# Squares built from the electrons' equations of motion: the out-of-plane π electrons of the radical [CH2]C(=C)C#N

The radical C₄H₄N (SMILES [CH2]C(=C)C#N, with its heavy atoms numbered from the left). Bond lengths in Å: C1–C2, C2–C3 1.38; C4–N 1.14. We keep 5 electrons in 5 atom-centred combinations of ROHF/6-31G orbitals of the doublet, and freeze the other 30. They are 1 = p(C1), 2 = p(C2), 3 = p(C3), 4 = p(C4), 5 = p(N). Only the Coulomb integrals (pp|qq) are kept, and the mean field of the others is included in h. Off-diagonal elements of h that are smaller than 20 millihartree are dropped.

H = Σ h_pq E_pq + ½ Σ (pq|rs) (E_pq E_rs − δ_qr E_ps), where E_pq = a†_p↑ a_q↑ + a†_p↓ a_q↓. It is defined by these rounded integrals, in units of 5 millihartree, with h_pq = h_qp and (pq|rs) = (qp|rs) = (rs|pq). Any others are zero.
h11 = −254, h22 = −316, h33 = −254, h44 = −304, h55 = −276, h12 = −28, h13 = 5, h23 = −28, h24 = −28, h25 = 7, h45 = −41
(11|11) = 116, (11|22) = 65, (11|33) = 40, (11|44) = 41, (11|55) = 30, (22|22) = 131, (22|33) = 65, (22|44) = 65, (22|55) = 39, (33|33) = 116, (33|44) = 41, (33|55) = 30, (44|44) = 130, (44|55) = 76, (55|55) = 151

Proved bounds are rounded outwards, and the gaps between them come from the printed numbers. Means, estimates and other approximate numbers below are rounded one at a time, so a list of them can miss its exact total in the last digit, and one that shows as zero may just be small. The bounds and gains that are used to compare choices come from unrounded coefficients, so a proof with rounded ones can differ from them. Choices that are combined are tuned again together, so their gains do not simply add.

The aim is to bound the lowest energy E of 5 electrons from below, with one pair of squares for each spin orbital. Write a1 = a_1↑, s1↓ = 2 a†_1↓ a_1↓ − 1, z1 = E_11 − 1, T12 = E_12 + E_21 and |A|² = A†A. In these terms,
H = −912 − 20 z1 − 16.5 z2 − 20 z3 − 16 z4 − 25.5 z5 − 28 T12 + 5 T13 − 28 T23 − 28 T24 + 7 T25 − 41 T45 + 58 z1² + 65.5 z2² + 58 z3² + 65 z4² + 75.5 z5² + 65 z1 z2 + 40 z1 z3 + 41 z1 z4 + 30 z1 z5 + 65 z2 z3 + 65 z2 z4 + 39 z2 z5 + 41 z3 z4 + 30 z3 z5 + 76 z4 z5

## A trial state

For an upper bound use a Gutzwiller state ψ. Start from the determinant with these molecular orbitals, given as unnormalized combinations of orbitals 1 to 5:
two electrons in each of (−2, 1, −2, 13, 20) and (20, 20, 20, 5, −1)
one up electron in (1, 0, −1, 0, 0)
Expand it in occupations of the original orbitals, and multiply each term by g_p for every doubly occupied p, with g = (0.4, 0.95, 0.4, 0.95, 0.5).
Summing exactly over its determinants gives, after rounding,
⟨z⟩ ≈ (−0.02, 0.03, −0.02, −0.05, 0.07), with the variances (0.20, 0.35, 0.20, 0.34, 0.32)
⟨T12⟩ ≈ 1.23, ⟨T13⟩ ≈ −0.05, ⟨T23⟩ ≈ 1.23, ⟨T24⟩ ≈ 0.51, ⟨T25⟩ ≈ −0.07, ⟨T45⟩ ≈ 1.81
and E ≤ −1024.82.

## The squares

The commutator [a_p, H] is a sum of hops h_pq a_q, plus a_p times the potential of the other electrons. Take an operator of that form, with adjustable coefficients:
B_p = (φ_p + Δ_p s_p↓) a_p + Σ f_pq a_q, with φ_p = v_p + Σ Λ_pq z_q, and both sums over q ≠ p.
If B_p were exactly [a_p, H − μN], and removing an electron from p and adding one to it each cost a sharp energy w, measured from the chemical potential μ, then w a_p + B_p and w a_p† − B_p† would both annihilate the ground state. Scaling w and B_p together only changes the weight of their squares, so our w needn't be that energy. So let G_p be (|w a_p + B_p|² + |w a_p† − B_p†|²)/4w, plus the same with the spins exchanged. Its terms with six fermion operators cancel, and expanding gives
G_p = w/2 + ½ Σ f_pq (1 − Λ_pq/2w) T_pq + Δ_p (2 z_p² − 1) + (1 + Δ_p/w) φ_p z_p + (Σ f_pq² + Δ_p² + φ_p²)/2w ≥ 0.
We allow an f_pq only where h_pq isn't zero. Then f_pq + f_qp ≈ 2 h_pq would pay for a whole hop, though it is usually best to pay for only part. Each Δ_p takes 2 Δ_p z_p² out of the repulsion, and the constant is least when w² ≈ Σ f_pq² + Δ_p² + v_p². Whatever hopping is left over can still be bounded by filling levels, and whatever repulsion is left over can be dropped, so long as it stays positive.

## Using only each orbital's own repulsion

Begin with every Λ = 0. For charges that add up to zero, the repulsion is at least about 23.0 Σ z², so equal Δ could be at most about 11.5. Tuning all the coefficients numerically, and keeping the best of five attempts after rounding, gives
w1 = 24.6, B1 = (0.7 + 18.9 s1↓) a1 − 15.4 a2 + 3.1 a3
w2 = 52.5, B2 = (0.4 + 7.3 s2↓) a2 − 32.9 a1 − 32.9 a3 − 22.5 a4 + 5.6 a5
w3 = 24.6, B3 = (0.7 + 18.9 s3↓) a3 + 3.1 a1 − 15.4 a2
w4 = 49.8, B4 = (1.7 + 12.8 s4↓) a4 − 21.3 a2 − 43 a5
w5 = 28.7, B5 = (−2.8 + 13.9 s5↓) a5 + 3.1 a2 − 24.8 a4

Expanded and rounded, without the terms that round to zero, these give
G1 ≈ 5.7 + 1.2 z1 − 7.7 T12 + 1.6 T13 + 37.8 z1²
G2 ≈ 45.2 + 0.5 z2 − 16.5 T12 − 16.5 T23 − 11.3 T24 + 2.8 T25 + 14.6 z2²
G3 ≈ 5.7 + 1.2 z3 + 1.6 T13 − 7.7 T23 + 37.8 z3²
G4 ≈ 36.9 + 2.1 z4 − 10.7 T24 − 21.5 T45 + 25.6 z4²
G5 ≈ 14.8 − 4.2 z5 + 1.6 T25 − 12.4 T45 + 27.8 z5²

What the unrounded G leave is
H − Σ G ≈ −1020.3 − 21.2 z1 − 17 z2 − 21.2 z3 − 18.1 z4 − 21.3 z5 − 3.9 T12 + 1.9 T13 − 3.9 T23 − 6.1 T24 + 2.7 T25 − 7.1 T45 + 20.2 z1² + 50.9 z2² + 20.2 z3² + 39.4 z4² + 47.7 z5² + 65 z1 z2 + 40 z1 z3 + 41 z1 z4 + 30 z1 z5 + 65 z2 z3 + 65 z2 z4 + 39 z2 z5 + 41 z3 z4 + 30 z3 z5 + 76 z4 z5
Exact elimination shows that its quadratic part W(z), before rounding, is nonnegative for charges that add up to zero, so we can drop the square W(z − m), with the tuned centre m = (−0.02, −0.01, −0.01, −0.03, 0.07), which has the same sum as z. With the unrounded coefficients, that leaves a constant of at least −921.53 and a matrix of terms in the E_pq whose eigenvalues, rounded down, are −27.44, −24.13, −24, −16.72 and −6.62. Filling the lowest gives E ≥ −921.53 − 2·27.44 − 2·24.13 − 24 = −1048.67.

The lower bound is at most 23.85 below the upper bound. Evaluating each nonnegative part in ψ shows where that slack lies.

| part | slack |
| --- | --- |
| G1 | 3.63 |
| G2 | 4.07 |
| G3 | 3.63 |
| G4 | 1.42 |
| G5 | 1.15 |
| the dropped square W(z − m) | 7.20 |
| the one-electron part, above its minimum | 2.74 |
| rounding of the total and of the rows above | 0.01 |

## Adding the other orbitals' charges

The Δ are limited by the patterns of charges on which W nearly vanishes, and it is smallest on about (1.0, 0.0, −1.0, 0.0, 0.0). These squares make each charge fluctuate, but say nothing about how different charges are correlated, so the bound acts as if they fluctuated together in the cheapest way. A term Λ_pq lets G_p limit the covariance of z_p and z_q, so it should help most where the covariance that the bound assumes is furthest from that in ψ. The table has every pair. The last column is the gain from allowing that pair's two Λ (computed, allowing several squares for each orbital, and not proved).

| pair | covariance that the bound assumes | in ψ | gain |
| --- | --- | --- | --- |
| 1–2 | −0.18 | −0.15 | 0.48 |
| 1–3 | 0.04 | −0.03 | 0.52 |
| 1–4 | 0.17 | 0.00 | 1.35 |
| 1–5 | −0.14 | −0.01 | 1.43 |
| 2–3 | −0.18 | −0.15 | 0.48 |
| 2–4 | −0.40 | −0.03 | 3.19 |
| 2–5 | 0.33 | −0.01 | 4.64 |
| 3–4 | 0.17 | 0.00 | 1.35 |
| 3–5 | −0.14 | −0.01 | 1.43 |
| 4–5 | −0.31 | −0.30 | 1.39 |

A pair can help with others though not alone, so we start from all those in the table, and leave out each in turn, smallest gain first, if 90% of their combined gain remains. With several squares still allowed, all the pairs in the table would together gain about 7.33, and 2–4, 2–5 and 4–5 alone give 6.64 of that. Tuning again as before, with just one G for each orbital, gives
w1 = 24.5, B1 = (0.4 + 18.9 s1↓) a1 − 15.1 a2 + 4.2 a3
w2 = 62.1, B2 = (2 + 9.6 s2↓ − 13.9 z4 − 20.8 z5) a2 − 38.1 a1 − 38.1 a3 − 30.1 a4 + 7.7 a5
w3 = 24.5, B3 = (0.4 + 18.9 s3↓) a3 + 4.2 a1 − 15.1 a2
w4 = 40.2, B4 = (3.7 + 4.5 s4↓ + 4 z2 − 32.8 z5) a4 − 16.8 a2 − 48.7 a5
w5 = 11.4, B5 = (−1 + 7.2 s5↓ + 0.3 z2 + 7.3 z4) a5 + 1.2 a2 − 6.7 a4

Expanded and rounded, without the terms that round to zero, these give
G1 ≈ 5.7 + 0.7 z1 − 7.6 T12 + 2.1 T13 + 37.8 z1²
G2 ≈ 53.4 + 2.3 z2 − 0.4 z4 − 0.7 z5 − 19.1 T12 − 19.1 T23 − 16.7 T24 + 4.5 T25 + 19.2 z2² + 1.6 z4² + 3.5 z5² − 16 z2 z4 − 24 z2 z5 + 4.7 z4 z5
G3 ≈ 5.7 + 0.7 z3 + 2.1 T13 − 7.6 T23 + 37.8 z3²
G4 ≈ 49 + 0.4 z2 + 4.1 z4 − 3 z5 − 8 T24 − 34.3 T45 + 0.2 z2² + 9 z4² + 13.4 z5² + 4.4 z2 z4 − 3.3 z2 z5 − 36.5 z4 z5
G5 ≈ 2.8 − 0.6 z4 − 1.6 z5 + 0.6 T25 − 2.3 T45 + 2.3 z4² + 14.4 z5² + 0.2 z2 z4 + 0.5 z2 z5 + 11.9 z4 z5

What the unrounded G leave is
H − Σ G ≈ −1028.6 − 20.7 z1 − 19.2 z2 − 20.7 z3 − 19 z4 − 20.2 z5 − 1.4 T12 + 0.8 T13 − 1.4 T23 − 3.3 T24 + 1.9 T25 − 4.4 T45 + 20.2 z1² + 46.1 z2² + 20.2 z3² + 52.1 z4² + 44.2 z5² + 65 z1 z2 + 40 z1 z3 + 41 z1 z4 + 30 z1 z5 + 65 z2 z3 + 76.4 z2 z4 + 65.8 z2 z5 + 41 z3 z4 + 30 z3 z5 + 95.9 z4 z5
Exact elimination shows that its quadratic part W(z), before rounding, is nonnegative for charges that add up to zero, so we can drop the square W(z − m), with the tuned centre m = (0, −0.03, 0, −0.03, 0.06), which has the same sum as z. With the unrounded coefficients, that leaves a constant of at least −925.74 and a matrix of terms in the E_pq whose eigenvalues, rounded down, are −24.19, −23.1, −22.89, −19.93 and −12.76. Filling the lowest gives E ≥ −925.74 − 2·24.19 − 2·23.1 − 22.89 = −1043.21.

The lower bound is at most 18.39 below the upper bound. Evaluating each nonnegative part in ψ shows where that slack lies.

| part | slack |
| --- | --- |
| G1 | 3.77 |
| G2 | 5.55 |
| G3 | 3.77 |
| G4 | 1.23 |
| G5 | 0.50 |
| the dropped square W(z − m) | 2.18 |
| the one-electron part, above its minimum | 1.38 |
| rounding of the total and of the rows above | 0.01 |

## Result

So −1043.21 ≤ E ≤ −1024.82 is proved for this Hamiltonian. The window is 18.39 wide (about 92 millihartree). Diagonalizing in floating point gives E ≈ −1025.26, which isn't part of the proof.

# The same method for H₅⁻ on a cubic lattice with spacing 1.05 Å

H₅⁻, on the sites (0,0,0), (0,1,0), (0,1,1), (1,0,0), (1,1,1) of a cubic lattice with spacing 1.05 Å. We keep all 6 electrons, in 5 atom-centred combinations of RHF/6-31G orbitals. They are 1 = s(H1), 2 = s(H2), 3 = s(H3), 4 = s(H4), 5 = s(H5). Only the Coulomb integrals (pp|qq) are kept, and the mean field of the others is included in h.

H = Σ h_pq E_pq + ½ Σ (pq|rs) (E_pq E_rs − δ_qr E_ps), where E_pq = a†_p↑ a_q↑ + a†_p↓ a_q↓. It is defined by these rounded integrals, in units of 10 millihartree, with h_pq = h_qp and (pq|rs) = (qp|rs) = (rs|pq). Any others are zero.
h11 = −189, h22 = −194, h33 = −189, h44 = −180, h55 = −180, h12 = −21, h13 = −7, h14 = −22, h15 = 3, h23 = −21, h24 = −4, h25 = −4, h34 = 3, h35 = −22, h45 = −14
(11|11) = 77, (11|22) = 40, (11|33) = 32, (11|44) = 39, (11|55) = 26, (22|22) = 75, (22|33) = 40, (22|44) = 31, (22|55) = 31, (33|33) = 77, (33|44) = 26, (33|55) = 39, (44|44) = 68, (44|55) = 33, (55|55) = 68

The aim is to bound the lowest energy E of 6 electrons from below, with one pair of squares for each spin orbital. Write a1 = a_1↑, s1↓ = 2 a†_1↓ a_1↓ − 1, z1 = E_11 − 1, T12 = E_12 + E_21 and |A|² = A†A. In these terms,
H = −595 − 13.5 z1 − 14.5 z2 − 13.5 z3 − 17 z4 − 17 z5 − 21 T12 − 7 T13 − 22 T14 + 3 T15 − 21 T23 − 4 T24 − 4 T25 + 3 T34 − 22 T35 − 14 T45 + 38.5 z1² + 37.5 z2² + 38.5 z3² + 34 z4² + 34 z5² + 40 z1 z2 + 32 z1 z3 + 39 z1 z4 + 26 z1 z5 + 40 z2 z3 + 31 z2 z4 + 31 z2 z5 + 26 z3 z4 + 39 z3 z5 + 33 z4 z5

## A trial state

For an upper bound use a Gutzwiller state ψ. Start from the determinant with these molecular orbitals, given as unnormalized combinations of orbitals 1 to 5:
two electrons in each of (31, 50, 31, −3, −3), (30, −5, −16, 50, 9) and (−16, −5, 30, 9, 50)
Expand it in occupations of the original orbitals, and multiply each term by g_p for every doubly occupied p, with g = (0.75, 0.75, 0.75, 0.75, 0.75).
Summing exactly over its determinants gives, after rounding,
⟨z⟩ ≈ (0.07, 0.15, 0.07, 0.35, 0.35), with the variances (0.40, 0.40, 0.40, 0.37, 0.37)
⟨T12⟩ ≈ 1.28, ⟨T13⟩ ≈ −0.17, ⟨T14⟩ ≈ 1.32, ⟨T15⟩ ≈ −0.61, ⟨T23⟩ ≈ 1.28, ⟨T24⟩ ≈ −0.47, ⟨T25⟩ ≈ −0.47, ⟨T34⟩ ≈ −0.61, ⟨T35⟩ ≈ 1.32, ⟨T45⟩ ≈ 1.00
and E ≤ −678.85.

## Using only each orbital's own repulsion

Begin with every Λ = 0. For charges that add up to zero, the repulsion is at least about 13.0 Σ z², so equal Δ could be at most about 6.5. Tuning all the coefficients numerically, and keeping the best of five attempts after rounding, gives
w1 = 26.4, B1 = (−3.9 + 7.7 s1↓) a1 − 15.8 a2 + 0.9 a3 − 17.4 a4 + 8.7 a5
w2 = 17.4, B2 = (−3.1 + 8.3 s2↓) a2 − 10.4 a1 − 10.4 a3 + 2.6 a4 + 2.6 a5
w3 = 26.4, B3 = (−3.9 + 7.7 s3↓) a3 + 0.9 a1 − 15.8 a2 + 8.7 a4 − 17.4 a5
w4 = 16.4, B4 = (−7.2 + 5.6 s4↓) a4 − 10.8 a1 + 2.4 a2 + 5.4 a3 − 7.8 a5
w5 = 16.4, B5 = (−7.2 + 5.6 s5↓) a5 + 5.4 a1 + 2.4 a2 − 10.8 a3 − 7.8 a4

Expanded and rounded, without the terms that round to zero, these give
G1 ≈ 18.8 − 5 z1 − 7.9 T12 + 0.5 T13 − 8.7 T14 + 4.4 T15 + 15.4 z1²
G2 ≈ 9.3 − 4.6 z2 − 5.2 T12 − 5.2 T23 + 1.3 T24 + 1.3 T25 + 16.6 z2²
G3 ≈ 18.8 − 5 z3 + 0.5 T13 − 7.9 T23 + 4.4 T34 − 8.7 T35 + 15.4 z3²
G4 ≈ 11.6 − 9.7 z4 − 5.4 T14 + 1.2 T24 + 2.7 T34 − 3.9 T45 + 11.2 z4²
G5 ≈ 11.6 − 9.7 z5 + 2.7 T15 + 1.2 T25 − 5.4 T35 − 3.9 T45 + 11.2 z5²

What the unrounded G leave is
H − Σ G ≈ −665.1 − 8.5 z1 − 9.9 z2 − 8.5 z3 − 7.3 z4 − 7.3 z5 − 7.9 T12 − 7.9 T13 − 7.9 T14 − 4.1 T15 − 7.9 T23 − 6.5 T24 − 6.5 T25 − 4.1 T34 − 7.9 T35 − 6.2 T45 + 23.1 z1² + 20.9 z2² + 23.1 z3² + 22.8 z4² + 22.8 z5² + 40 z1 z2 + 32 z1 z3 + 39 z1 z4 + 26 z1 z5 + 40 z2 z3 + 31 z2 z4 + 31 z2 z5 + 26 z3 z4 + 39 z3 z5 + 33 z4 z5
Exact elimination shows that its quadratic part W(z), before rounding, is nonnegative for charges that add up to zero, so we can drop the square W(z − m), with the tuned centre m = (0.06, 0.21, 0.06, 0.33, 0.34), which has the same sum as z. With the unrounded coefficients, that leaves a constant of at least −819.18 and a matrix of terms in the E_pq whose eigenvalues, rounded down, are 0.07, 31.04, 33.02, 33.02 and 38.85. Filling the lowest gives E ≥ −819.18 + 2·0.07 + 2·31.04 + 2·33.02 = −690.92.

The lower bound is at most 12.07 below the upper bound.

| part | slack |
| --- | --- |
| G1 | 0.42 |
| G2 | 1.02 |
| G3 | 0.42 |
| G4 | 0.48 |
| G5 | 0.48 |
| the dropped square W(z − m) | 8.12 |
| the one-electron part, above its minimum | 1.13 |

## Adding the other orbitals' charges

The Δ are limited by the patterns of charges on which W nearly vanishes, and it is smallest on about (−0.6, 1.0, −0.6, 0.1, 0.1). The table has every pair. The last column is the gain from allowing that pair's two Λ (computed, allowing several squares for each orbital, and not proved).

| pair | covariance that the bound assumes | in ψ | gain |
| --- | --- | --- | --- |
| 1–2 | −0.15 | −0.16 | 0.04 |
| 1–3 | −0.16 | −0.02 | 0.36 |
| 1–4 | −0.29 | −0.18 | 1.01 |
| 1–5 | 0.26 | −0.05 | 1.28 |
| 2–3 | −0.15 | −0.16 | 0.04 |
| 2–4 | 0.03 | −0.04 | 0.02 |
| 2–5 | 0.03 | −0.04 | 0.02 |
| 3–4 | 0.26 | −0.05 | 1.28 |
| 3–5 | −0.29 | −0.18 | 1.01 |
| 4–5 | −0.29 | −0.11 | 2.20 |

A pair can help with others though not alone, so we start from all those in the table, and leave out each in turn, smallest gain first, if 90% of their combined gain remains. With several squares still allowed, all the pairs in the table would together gain about 5.43, and 1–4, 3–5 and 4–5 alone give 4.89 of that. Tuning again as before, with just one G for each orbital, gives
w1 = 30, B1 = (−4.8 + 10 s1↓ + 1.1 z4) a1 − 17.4 a2 + 0.6 a3 − 19.6 a4 + 9.6 a5
w2 = 13.1, B2 = (−2.8 + 6.8 s2↓) a2 − 7.6 a1 − 7.6 a3 + 1.8 a4 + 1.8 a5
w3 = 30, B3 = (−4.8 + 10 s3↓ + 1.1 z5) a3 + 0.6 a1 − 17.4 a2 + 9.6 a4 − 19.6 a5
w4 = 26.8, B4 = (−15.8 + 12.9 s4↓ + 9.3 z1 + 6.1 z5) a4 − 14.7 a1 + 3.7 a2 + 8.6 a3 − 10.3 a5
w5 = 26.8, B5 = (−15.8 + 12.9 s5↓ + 9.3 z3 + 6.1 z4) a5 + 8.6 a1 + 3.7 a2 − 14.7 a3 − 10.3 a4

Expanded and rounded, without the terms that round to zero, these give
G1 ≈ 20 − 6.4 z1 − 0.2 z4 − 8.7 T12 + 0.3 T13 − 9.6 T14 + 4.8 T15 + 20 z1² + 1.5 z1 z4
G2 ≈ 6.5 − 4.3 z2 − 3.8 T12 − 3.8 T23 + 0.9 T24 + 0.9 T25 + 13.6 z2²
G3 ≈ 20 − 6.4 z3 − 0.2 z5 + 0.3 T13 − 8.7 T23 + 4.8 T34 − 9.6 T35 + 20 z3² + 1.5 z3 z5
G4 ≈ 15.9 − 5.5 z1 − 23.4 z4 − 3.6 z5 − 6.1 T14 + 1.9 T24 + 4.3 T34 − 4.6 T45 + 1.6 z1² + 25.8 z4² + 0.7 z5² + 13.8 z1 z4 + 2.1 z1 z5 + 9 z4 z5
G5 ≈ 15.9 − 5.5 z3 − 3.6 z4 − 23.4 z5 + 4.3 T15 + 1.9 T25 − 6.1 T35 − 4.6 T45 + 1.6 z3² + 0.7 z4² + 25.8 z5² + 2.1 z3 z4 + 13.8 z3 z5 + 9 z4 z5

What the unrounded G leave is
H − Σ G ≈ −673.4 − 1.6 z1 − 10.2 z2 − 1.6 z3 + 10.2 z4 + 10.2 z5 − 8.5 T12 − 7.6 T13 − 6.3 T14 − 6.1 T15 − 8.5 T23 − 6.8 T24 − 6.8 T25 − 6.1 T34 − 6.3 T35 − 4.9 T45 + 16.9 z1² + 23.9 z2² + 16.9 z3² + 7.5 z4² + 7.5 z5² + 40 z1 z2 + 32 z1 z3 + 23.8 z1 z4 + 23.9 z1 z5 + 40 z2 z3 + 31 z2 z4 + 31 z2 z5 + 23.9 z3 z4 + 23.8 z3 z5 + 14.9 z4 z5
Exact elimination shows that its quadratic part W(z), before rounding, is nonnegative for charges that add up to zero, so we can drop the square W(z − m), with the tuned centre m = (0.13, 0.19, 0.13, 0.28, 0.27), which has the same sum as z. With the unrounded coefficients, that leaves a constant of at least −828.75 and a matrix of terms in the E_pq whose eigenvalues, rounded down, are 0.84, 35.08, 35.49, 35.5 and 35.59. Filling the lowest gives E ≥ −828.75 + 2·0.84 + 2·35.08 + 2·35.49 = −685.93.

The lower bound is at most 7.08 below the upper bound.

| part | slack |
| --- | --- |
| G1 | 0.65 |
| G2 | 0.97 |
| G3 | 0.65 |
| G4 | 1.64 |
| G5 | 1.64 |
| the dropped square W(z − m) | 0.58 |
| the one-electron part, above its minimum | 0.95 |

## Result

So −685.93 ≤ E ≤ −678.85 is proved for this Hamiltonian. The window is 7.08 wide (about 71 millihartree). Diagonalizing in floating point gives E ≈ −679.57, which isn't part of the proof.

# The same method for H₅⁻ on a cubic lattice with spacing 1.55 Å

H₅⁻, on the sites (0,0,0), (0,1,0), (0,1,1), (1,0,0), (1,1,1) of a cubic lattice with spacing 1.55 Å. We keep all 6 electrons, in 5 atom-centred combinations of RHF/6-31G orbitals. They are 1 = s(H1), 2 = s(H2), 3 = s(H3), 4 = s(H4), 5 = s(H5). Only the Coulomb integrals (pp|qq) are kept, and the mean field of the others is included in h. Off-diagonal elements of h that are smaller than 20 millihartree are dropped.

H = Σ h_pq E_pq + ½ Σ (pq|rs) (E_pq E_rs − δ_qr E_ps), where E_pq = a†_p↑ a_q↑ + a†_p↓ a_q↓. It is defined by these rounded integrals, in units of 10 millihartree, with h_pq = h_qp and (pq|rs) = (qp|rs) = (rs|pq). Any others are zero.
h11 = −156, h22 = −160, h33 = −156, h44 = −148, h55 = −148, h12 = −11, h13 = −2, h14 = −11, h23 = −11, h35 = −11, h45 = −6
(11|11) = 69, (11|22) = 32, (11|33) = 23, (11|44) = 31, (11|55) = 19, (22|22) = 67, (22|33) = 32, (22|44) = 23, (22|55) = 23, (33|33) = 69, (33|44) = 19, (33|55) = 31, (44|44) = 63, (44|55) = 24, (55|55) = 63

The aim is to bound the lowest energy E of 6 electrons from below, with one pair of squares for each spin orbital. Write a1 = a_1↑, s1↓ = 2 a†_1↓ a_1↓ − 1, z1 = E_11 − 1, T12 = E_12 + E_21 and |A|² = A†A. In these terms,
H = −511 − 16.5 z1 − 16.5 z2 − 16.5 z3 − 19.5 z4 − 19.5 z5 − 11 T12 − 2 T13 − 11 T14 − 11 T23 − 11 T35 − 6 T45 + 34.5 z1² + 33.5 z2² + 34.5 z3² + 31.5 z4² + 31.5 z5² + 32 z1 z2 + 23 z1 z3 + 31 z1 z4 + 19 z1 z5 + 32 z2 z3 + 23 z2 z4 + 23 z2 z5 + 19 z3 z4 + 31 z3 z5 + 24 z4 z5

## A trial state

For an upper bound use a Gutzwiller state ψ. Start from the determinant with these molecular orbitals, given as unnormalized combinations of orbitals 1 to 5:
two electrons in each of (11, 20, 11, −2, −2), (12, −2, −5, 20, 3) and (−5, −2, 12, 3, 20)
Expand it in occupations of the original orbitals, and multiply each term by g_p for every doubly occupied p, with g = (0.6, 0.55, 0.6, 0.5, 0.5).
Summing exactly over its determinants gives, after rounding,
⟨z⟩ ≈ (0.11, 0.21, 0.11, 0.28, 0.28), with the variances (0.32, 0.32, 0.32, 0.30, 0.30)
⟨T12⟩ ≈ 1.12, ⟨T13⟩ ≈ −0.15, ⟨T14⟩ ≈ 1.30, ⟨T23⟩ ≈ 1.12, ⟨T35⟩ ≈ 1.30, ⟨T45⟩ ≈ 0.85
and E ≤ −540.66.

## Using only each orbital's own repulsion

Begin with every Λ = 0. For charges that add up to zero, the repulsion is at least about 15.0 Σ z², so equal Δ could be at most about 7.5. Tuning all the coefficients numerically, and keeping the best of five attempts after rounding, gives
w1 = 19.2, B1 = (−3.7 + 8.1 s1↓) a1 − 11.3 a2 − 1.1 a3 − 13 a4
w2 = 14.1, B2 = (−2.9 + 7.6 s2↓) a2 − 8.3 a1 − 8.3 a3
w3 = 19.2, B3 = (−3.7 + 8.1 s3↓) a3 − 1.1 a1 − 11.3 a2 − 13 a5
w4 = 13.3, B4 = (−6 + 7 s4↓) a4 − 9 a1 − 6 a5
w5 = 13.3, B5 = (−6 + 7 s5↓) a5 − 9 a3 − 6 a4

Expanded and rounded, without the terms that round to zero, these give
G1 ≈ 11.3 − 5.3 z1 − 5.7 T12 − 0.6 T13 − 6.5 T14 + 16.2 z1²
G2 ≈ 6.7 − 4.5 z2 − 4.2 T12 − 4.2 T23 + 15.2 z2²
G3 ≈ 11.3 − 5.3 z3 − 0.6 T13 − 5.7 T23 − 6.5 T35 + 16.2 z3²
G4 ≈ 7.2 − 9.2 z4 − 4.5 T14 − 3 T45 + 14 z4²
G5 ≈ 7.2 − 9.2 z5 − 4.5 T35 − 3 T45 + 14 z5²

What the unrounded G leave is
H − Σ G ≈ −554.8 − 11.2 z1 − 12 z2 − 11.2 z3 − 10.3 z4 − 10.3 z5 − 1.2 T12 − 0.9 T13 − 1.2 T23 + 18.3 z1² + 18.3 z2² + 18.3 z3² + 17.5 z4² + 17.5 z5² + 32 z1 z2 + 23 z1 z3 + 31 z1 z4 + 19 z1 z5 + 32 z2 z3 + 23 z2 z4 + 23 z2 z5 + 19 z3 z4 + 31 z3 z5 + 24 z4 z5
Exact elimination shows that its quadratic part W(z), before rounding, is nonnegative for charges that add up to zero, so we can drop the square W(z − m), with the tuned centre m = (0.15, 0.13, 0.14, 0.29, 0.29), which has the same sum as z. With the unrounded coefficients, that leaves a constant of at least −649.97 and a matrix of terms in the E_pq whose eigenvalues, rounded down, are 13.55, 16.91, 16.94, 17 and 17.06. Filling the lowest gives E ≥ −649.97 + 2·13.55 + 2·16.91 + 2·16.94 = −555.17.

The lower bound is at most 14.51 below the upper bound.

| part | slack |
| --- | --- |
| G1 | 1.38 |
| G2 | 1.98 |
| G3 | 1.38 |
| G4 | 1.59 |
| G5 | 1.59 |
| the dropped square W(z − m) | 6.01 |
| the one-electron part, above its minimum | 0.57 |
| rounding of the total and of the rows above | 0.01 |

## Adding the other orbitals' charges

The Δ are limited by the patterns of charges on which W nearly vanishes, and it is smallest on about (−0.9, 0.0, 0.9, 1.0, −1.0). The table has every pair. The last column is the gain from allowing that pair's two Λ (computed, allowing several squares for each orbital, and not proved).

| pair | covariance that the bound assumes | in ψ | gain |
| --- | --- | --- | --- |
| 1–2 | −0.17 | −0.11 | 0.15 |
| 1–3 | −0.04 | −0.02 | 0.01 |
| 1–4 | −0.22 | −0.15 | 0.43 |
| 1–5 | 0.14 | −0.04 | 0.24 |
| 2–3 | −0.17 | −0.11 | 0.15 |
| 2–4 | 0.05 | −0.05 | 0.05 |
| 2–5 | 0.05 | −0.05 | 0.05 |
| 3–4 | 0.14 | −0.04 | 0.24 |
| 3–5 | −0.22 | −0.15 | 0.43 |
| 4–5 | −0.19 | −0.07 | 0.68 |

A pair can help with others though not alone, so we start from all those in the table, and leave out each in turn, smallest gain first, if 90% of their combined gain remains. With several squares still allowed, all the pairs in the table would together gain about 2.74, and 1–4, 1–5, 3–4, 3–5 and 4–5 alone give 2.57 of that. Tuning again as before, with just one G for each orbital, gives
w1 = 22.9, B1 = (−6.6 + 11.3 s1↓ + 5.9 z4 + 0.6 z5) a1 − 13.5 a2 − 1.3 a3 − 13 a4
w2 = 11.3, B2 = (−2.5 + 6.2 s2↓) a2 − 6.7 a1 − 6.7 a3
w3 = 22.9, B3 = (−6.6 + 11.3 s3↓ + 0.6 z4 + 5.9 z5) a3 − 1.3 a1 − 13.5 a2 − 13 a5
w4 = 21.2, B4 = (−13 + 13.9 s4↓ + 5.2 z1 + 2.2 z3 + 6 z5) a4 − 12.1 a1 − 7 a5
w5 = 21.2, B5 = (−13 + 13.9 s5↓ + 2.2 z1 + 5.2 z3 + 6 z4) a5 − 12.1 a3 − 7 a4

Expanded and rounded, without the terms that round to zero, these give
G1 ≈ 11.6 − 9.9 z1 − 1.7 z4 − 0.2 z5 − 6.8 T12 − 0.7 T13 − 5.7 T14 + 22.6 z1² + 0.8 z4² + 8.8 z1 z4 + 0.9 z1 z5 + 0.2 z4 z5
G2 ≈ 5.4 − 3.9 z2 − 3.4 T12 − 3.4 T23 + 12.4 z2²
G3 ≈ 11.6 − 9.9 z3 − 0.2 z4 − 1.7 z5 − 0.7 T13 − 6.8 T23 − 5.7 T35 + 22.6 z3² + 0.8 z5² + 0.9 z3 z4 + 8.8 z3 z5 + 0.2 z4 z5
G4 ≈ 9.9 − 3.2 z1 − 1.3 z3 − 21.5 z4 − 3.7 z5 − 5.3 T14 − 3 T45 + 0.6 z1² + 0.1 z3² + 27.8 z4² + 0.8 z5² + 0.5 z1 z3 + 8.6 z1 z4 + 1.5 z1 z5 + 3.6 z3 z4 + 0.6 z3 z5 + 9.9 z4 z5
G5 ≈ 9.9 − 1.3 z1 − 3.2 z3 − 3.7 z4 − 21.5 z5 − 5.3 T35 − 3 T45 + 0.1 z1² + 0.6 z3² + 0.8 z4² + 27.8 z5² + 0.5 z1 z3 + 0.6 z1 z4 + 3.6 z1 z5 + 1.5 z3 z4 + 8.6 z3 z5 + 9.9 z4 z5

What the unrounded G leave is
H − Σ G ≈ −559.3 − 2.1 z1 − 12.6 z2 − 2.1 z3 + 7.6 z4 + 7.6 z5 − 0.9 T12 − 0.7 T13 − 0.9 T23 + 11.1 z1² + 21.1 z2² + 11.1 z3² + 2.1 z4² + 2.1 z5² + 32 z1 z2 + 21.9 z1 z3 + 13 z1 z4 + 13 z1 z5 + 32 z2 z3 + 23 z2 z4 + 23 z2 z5 + 13 z3 z4 + 13 z3 z5 + 3.8 z4 z5
Exact elimination shows that its quadratic part W(z), before rounding, is nonnegative for charges that add up to zero, so we can drop the square W(z − m), with the tuned centre m = (0.03, 0.33, 0.03, 0.31, 0.3), which has the same sum as z. With the unrounded coefficients, that leaves a constant of at least −657.52 and a matrix of terms in the E_pq whose eigenvalues, rounded down, are 15.84, 18.35, 18.37, 18.41 and 18.41. Filling the lowest gives E ≥ −657.52 + 2·15.84 + 2·18.35 + 2·18.37 = −552.4.

The lower bound is at most 11.74 below the upper bound.

| part | slack |
| --- | --- |
| G1 | 1.88 |
| G2 | 1.60 |
| G3 | 1.88 |
| G4 | 2.93 |
| G5 | 2.93 |
| the dropped square W(z − m) | 0.21 |
| the one-electron part, above its minimum | 0.29 |
| rounding of the total and of the rows above | 0.02 |

## Result

So −552.40 ≤ E ≤ −540.66 is proved for this Hamiltonian. The window is 11.74 wide (about 117 millihartree). Diagonalizing in floating point gives E ≈ −541.40, which isn't part of the proof.